A sum of squares for a p-wave superconductor on two triangles that share a side

The c are fermion operators, and n = c†c. The number of particles is free. Enclose the lowest eigenvalue E₀ of
  (a) H = n₂ + n₃ + (c₂c₁ + c₃c₁ + c₃c₂ + c₄c₂ + c₄c₃ + 2c†₁c₂ − c†₁c₃ + 2c†₂c₃ − c†₂c₄ − c†₃c₄ + h.c.)
  (b) H = (c₂c₁ + c₃c₁ + 2c₃c₂ + c₄c₂ + c₄c₃ − 2c†₁c₂ − 2c†₁c₃ + c†₂c₃ − 2c†₂c₄ − 2c†₃c₄ + h.c.)

Bounds are rounded outwards (lower ones down, upper ones up). Unless stated otherwise, percentages come from the rounded numbers as printed.

(a) The aim is to write the energy as a constant plus squares A†A, whose means cannot be negative. H is unchanged by complex conjugation. Average the ground state over the group that this generates, and write ≃ between operators that then have equal means. Then H ≃ n₂ + n₃ + 2c₂c₁ + 2c₃c₁ + 2c₃c₂ + 2c₄c₂ + 2c₄c₃ + 4c†₁c₂ − 2c†₁c₃ + 4c†₂c₃ − 2c†₂c₄ − 2c†₃c₄. Take
  A₁ = c₁ − 4c₂ − 5c₃ + 2c₄ + 2c†₁ − c†₃ − 2c†₄
    A₁†A₁ = 9 − 3n₁ + 16n₂ + 24n₃ + (8c₂c₁ + 9c₃c₁ − 6c₄c₁ + 4c₃c₂ + 8c₄c₂ + 12c₄c₃ − 4c†₁c₂ − 3c†₁c₃ + 6c†₁c₄ + 20c†₂c₃ − 8c†₂c₄ − 12c†₃c₄ + h.c.) ≃ 9 − 3n₁ + 16n₂ + 24n₃ + 16c₂c₁ + 18c₃c₁ − 12c₄c₁ + 8c₃c₂ + 16c₄c₂ + 24c₄c₃ − 8c†₁c₂ − 6c†₁c₃ + 12c†₁c₄ + 40c†₂c₃ − 16c†₂c₄ − 24c†₃c₄
  A₂ = 6c₁ + 6c₂ − 2c₄ + c†₂ + 3c†₃ + 2c†₄
    A₂†A₂ = 14 + 36n₁ + 35n₂ − 9n₃ + (6c₂c₁ + 18c₃c₁ + 12c₄c₁ + 18c₃c₂ + 14c₄c₂ + 6c₄c₃ + 36c†₁c₂ − 12c†₁c₄ − 3c†₂c₃ − 14c†₂c₄ − 6c†₃c₄ + h.c.) ≃ 14 + 36n₁ + 35n₂ − 9n₃ + 12c₂c₁ + 36c₃c₁ + 24c₄c₁ + 36c₃c₂ + 28c₄c₂ + 12c₄c₃ + 72c†₁c₂ − 24c†₁c₄ − 6c†₂c₃ − 28c†₂c₄ − 12c†₃c₄
  A₃ = 2c₁ − c₃ − 8c†₁ + 8c†₂ − 5c†₃
    A₃†A₃ = 153 − 60n₁ − 64n₂ − 24n₃ + (16c₂c₁ − 18c₃c₁ + 8c₃c₂ + 64c†₁c₂ − 42c†₁c₃ + 40c†₂c₃ + h.c.) ≃ 153 − 60n₁ − 64n₂ − 24n₃ + 32c₂c₁ − 36c₃c₁ + 16c₃c₂ + 128c†₁c₂ − 84c†₁c₃ + 80c†₂c₃
Let W = 4A₁†A₁ + 2A₂†A₂ + A₃†A₃, and compare it with the energy term by term:
operator | coefficient in W | in 60H
c†₁c₂ | 4·(−8) + 2·72 + 128 = 240 | 240
c†₁c₃ | 4·(−6) − 84 = −108 | −120
c†₂c₃ | 4·40 + 2·(−6) + 80 = 228 | 240
c†₂c₄ | 4·(−16) + 2·(−28) = −120 | −120
c†₃c₄ | 4·(−24) + 2·(−12) = −120 | −120
c₂c₁ | 4·16 + 2·12 + 32 = 120 | 120
c₃c₁ | 4·18 + 2·36 − 36 = 108 | 120
c₃c₂ | 4·8 + 2·36 + 16 = 120 | 120
c₄c₂ | 4·16 + 2·28 = 120 | 120
c₄c₃ | 4·24 + 2·12 = 120 | 120
n₂ | 4·16 + 2·35 − 64 = 70 | 60
n₃ | 4·24 + 2·(−9) − 24 = 54 | 60
n₁ | 4·(−3) + 2·36 − 60 = 0 | 0
c†₁c₄ | 4·12 + 2·(−24) = 0 | 0
c₄c₁ | 4·(−12) + 2·24 = 0 | 0
1 | 4·9 + 2·14 + 153 = 217 | 0
So 60H ≃ W − 217 − 10n₂ + 6n₃ + 12c₃c₁ − 12c†₁c₃ + 12c†₂c₃. As ⟨W⟩ ≥ 0 and products of n's have means in [0, 1] and the other terms in [−½, ½], E₀ ≥ (−217 − 10 − 6 − 6 − 6)/60 = −49/12 ≥ −4.0834.

For an upper bound, take the state (unnormalized; a ket lists its sites' occupations, and its own creation operators stand in the order of those sites):
  2|1100⟩ + |1010⟩ + 6|1001⟩ − 3|0110⟩ − 6|0101⟩ + 5|0011⟩ − 3|1111⟩ on sites 1, 2, 3 and 4, with ⟨c†₁c₂⟩ = −13/40, ⟨c†₁c₃⟩ = 3/10, ⟨c†₂c₃⟩ = −7/30, ⟨c†₂c₄⟩ = 9/40, ⟨c†₃c₄⟩ = 1/5, ⟨c₂c₁⟩ = −1/8, ⟨c₃c₁⟩ = ⟨c₃c₂⟩ = −3/20, ⟨c₄c₂⟩ = 1/40, ⟨c₄c₃⟩ = −1/20, ⟨n₂⟩ = 29/60, ⟨n₃⟩ = 11/30
This gives 4·(−13/40) − 2·(3/10) + 4·(−7/30) − 2·(9/40) − 2·(1/5) = −221/60 from the hopping, 2·(−1/8) + 4·(−3/20) + 2·(1/40) + 2·(−1/20) = −9/10 from the pairing and 29/60 + 11/30 = 17/20 from the site terms. So ⟨H⟩ = −56/15 ≤ −3.7333.

Hence −4.0834 ≤ E₀ ≤ −3.7333, a gap of 7.6% of the energy that the trial state gains by hopping and pairing (4.583). Numerically (uncertified) E₀ ≈ −3.7451, so the lower bound has 97% of the slack. Of the unrounded lower bound's slack in the ground state, in shares rounded to add up, the squares in turn hold 7%, 2%, 7%, and the leftover terms 84%.

(b) Average as before. Then H ≃ 2c₂c₁ + 2c₃c₁ + 4c₃c₂ + 2c₄c₂ + 2c₄c₃ − 4c†₁c₂ − 4c†₁c₃ + 2c†₂c₃ − 4c†₂c₄ − 4c†₃c₄. Take
  A₁ = 8c₁ − c₂ − 9c₃ + 10c†₁ + 10c†₂ + 6c†₃ + 6c†₄
    A₁†A₁ = 272 − 36n₁ − 99n₂ + 45n₃ − 36n₄ + (90c₂c₁ + 138c₃c₁ + 48c₄c₁ + 84c₃c₂ − 6c₄c₂ − 54c₄c₃ − 108c†₁c₂ − 132c†₁c₃ − 60c†₁c₄ − 51c†₂c₃ − 60c†₂c₄ − 36c†₃c₄ + h.c.) ≃ 272 − 36n₁ − 99n₂ + 45n₃ − 36n₄ + 180c₂c₁ + 276c₃c₁ + 96c₄c₁ + 168c₃c₂ − 12c₄c₂ − 108c₄c₃ − 216c†₁c₂ − 264c†₁c₃ − 120c†₁c₄ − 102c†₂c₃ − 120c†₂c₄ − 72c†₃c₄
  A₂ = c†₂ − c†₃
    A₂†A₂ = 2 − n₂ − n₃ + (c†₂c₃ + h.c.) ≃ 2 − n₂ − n₃ + 2c†₂c₃
  A₃ = 3c₁ − 6c₂ − 4c₃ + 5c₄ − 4c†₃ − 4c†₄
    A₃†A₃ = 32 + 9n₁ + 36n₂ + 9n₄ − (12c₃c₁ + 12c₄c₁ − 24c₃c₂ − 24c₄c₂ − 36c₄c₃ + 18c†₁c₂ + 12c†₁c₃ − 15c†₁c₄ − 24c†₂c₃ + 30c†₂c₄ + 36c†₃c₄ + h.c.) ≃ 32 + 9n₁ + 36n₂ + 9n₄ − 24c₃c₁ − 24c₄c₁ + 48c₃c₂ + 48c₄c₂ + 72c₄c₃ − 36c†₁c₂ − 24c†₁c₃ + 30c†₁c₄ + 48c†₂c₃ − 60c†₂c₄ − 72c†₃c₄
Let W = A₁†A₁ + 45A₂†A₂ + 4A₃†A₃:
operator | in W | in 90H
c†₁c₂ | −216 + 4·(−36) = −360 | −360
c†₁c₃ | −264 + 4·(−24) = −360 | −360
c†₂c₃ | −102 + 45·2 + 4·48 = 180 | 180
c†₂c₄ | −120 + 4·(−60) = −360 | −360
c†₃c₄ | −72 + 4·(−72) = −360 | −360
c₂c₁ | 180 | 180
c₃c₁ | 276 + 4·(−24) = 180 | 180
c₃c₂ | 168 + 4·48 = 360 | 360
c₄c₂ | −12 + 4·48 = 180 | 180
c₄c₃ | −108 + 4·72 = 180 | 180
n₁ | −36 + 4·9 = 0 | 0
c₄c₁ | 96 + 4·(−24) = 0 | 0
n₂ | −99 + 45·(−1) + 4·36 = 0 | 0
n₃ | 45 + 45·(−1) = 0 | 0
c†₁c₄ | −120 + 4·30 = 0 | 0
n₄ | −36 + 4·9 = 0 | 0
1 | 272 + 45·2 + 4·32 = 490 | 0
So 90H ≃ W − 490. As ⟨W⟩ ≥ 0, E₀ ≥ −49/9 ≥ −5.4445.

For an upper bound, take the state:
  3|0000⟩ + 4|1100⟩ − 4|1010⟩ + |1001⟩ − 7|0110⟩ − 4|0101⟩ + 4|0011⟩ − 3|1111⟩ on sites 1, 2, 3 and 4, with ⟨c†₁c₂⟩ = ⟨c†₃c₄⟩ = 2/11, ⟨c†₁c₃⟩ = ⟨c†₂c₄⟩ = 8/33, ⟨c†₂c₃⟩ = −8/33, ⟨c₂c₁⟩ = ⟨c₄c₃⟩ = 0, ⟨c₃c₁⟩ = ⟨c₃c₂⟩ = ⟨c₄c₂⟩ = −2/11
This gives −8·(2/11) − 8·(8/33) + 2·(−8/33) = −128/33 from the hopping and 8·(−2/11) = −16/11 from the pairing. So ⟨H⟩ = −16/3 ≤ −5.3333.

Hence −5.4445 ≤ E₀ ≤ −5.3333, a gap of 2.1% of the energy that the trial state gains by hopping and pairing (5.333). Numerically E₀ ≈ −5.3479, so the lower bound has 87% of the slack. The squares hold 23%, 66%, 11%.